C–H stretches of thiirane with 2 quanta

In thiirane (SMILES C1CS1), take 2 C–H bonds that share their C atom, namely those of one CH₂ group, and no other motion. With Δrᵢ a bond's extension and Morse parameters a = 1.94 Å⁻¹, let xᵢ = aᵢΔrᵢ ∈ ℝ, pᵢ = −i∂/∂xᵢ and yᵢ = 1 − exp(−xᵢ). Masses, angles and B3LYP/def2-SVP force constants, rounded, give in cm⁻¹

H = 68.2(p₁² + p₂²) − 4.35p₁p₂ + 36700(y₁² + y₂²) + 280y₁y₂.

With eigenvalues E₀ ≤ E₁ ≤ … counted by multiplicity, enclose the cluster E₃ to E₅, in which the bonds share 2 quanta. All claims are about this model, not about experiment.

Bounds, including derived ones and the highest Ritz value, are rounded outwards (lower ones down, upper ones up), and the fraction paid for each cross term is rounded up. Percentages come from the printed numbers.

Uncoupled, the Morse levels are 3164.137(v + ½) − 68.2(v + ½)². In products of those states the cluster's diagonal energies are 9049.8 for |20⟩, |02⟩; 9186.7 for |11⟩. Moving one quantum gives elements such as ⟨20|H|11⟩ = −56.7; for harmonic bonds 1 and 2 with a single quantum it would be −2.175·23.20 + 140/23.20 = −44.4, where 23.20 is √(36700/68.2). The eigenvalues of this block are the usual local-mode estimate, and are not bounds.

To count levels, pay for each cross term out of its two squares (2|ab| ≤ a² + b²). That leaves 0.968 of the pᵢ² terms and 0.996 of the yᵢ² terms, so H is at least a sum of Morse oscillators with levels 3106.866(v + ½) − 66.0176(v + ½)². It gives E₃ ≥ 8891.4, which is 118 too low. But it has just 6 states with at most 2 quanta, and the lowest of the others, |03⟩, proves E₆ ≥ 11602.2.

That is 2378 above the highest Ritz value in those 6 products, 9223.77, so Temple's inequality, with that Ritz vector's variance, gives E₅ ≥ 9219.31. For the other levels it would divide by spacings inside the cluster. Lehmann's method needs only the outer gap: if (H − λ)(H − 11602.2) is negative on a j-dimensional space, then E_(6−j) > λ. The table gives the distance between Lehmann's and Ritz's bounds before rounding, for three levels and for the widest in the cluster, which is also given relative to the cluster's spread of 212.

quanta in the basis | functions | E₀ | E₃ | E₅ | widest | widest/spread | time
≤ 2 | 6 | 0.031 | 3.5 | 4.4 | 4.4 | 2.1% | 20 ms
≤ 4 | 15 | 0.00021 | 0.66 | 0.34 | 0.66 | 0.31% | 20 ms
≤ 6 | 28 | 3.4×10⁻⁶ | 0.0092 | 0.0053 | 0.0092 | 0.0043% | 30 ms
≤ 8 | 45 | 1.7×10⁻⁷ | 0.00021 | 0.00016 | 0.00021 | 9.9×10⁻⁵% | 30 ms

The best enclosures are 3129.67619 ≤ E₀ ≤ 3129.67620 and the following. The last column is the Ritz state's weight on products with all quanta in one bond, uncertified.

level | enclosure | block's eigenvalue | which is | weight
E₃ | [9009.82608, 9009.82630] | 9011.27 | too high | 0.83
E₄ | [9050.07363, 9050.07386] | 9051.55 | too high | 1.00
E₅ | [9221.93089, 9221.93106] | 9223.38 | too high | 0.17

The same calculation encloses the lower clusters. The lowest 2 levels of a cluster span [83.154, 83.155] with 1 quantum and [40.247, 40.248] with 2. So for these C–H bonds the span provably shrinks from 1 to 2 quanta.

Gaps and ratios use the printed bounds unless stated. Intermediate decimals and uncertified values are each rounded from full precision.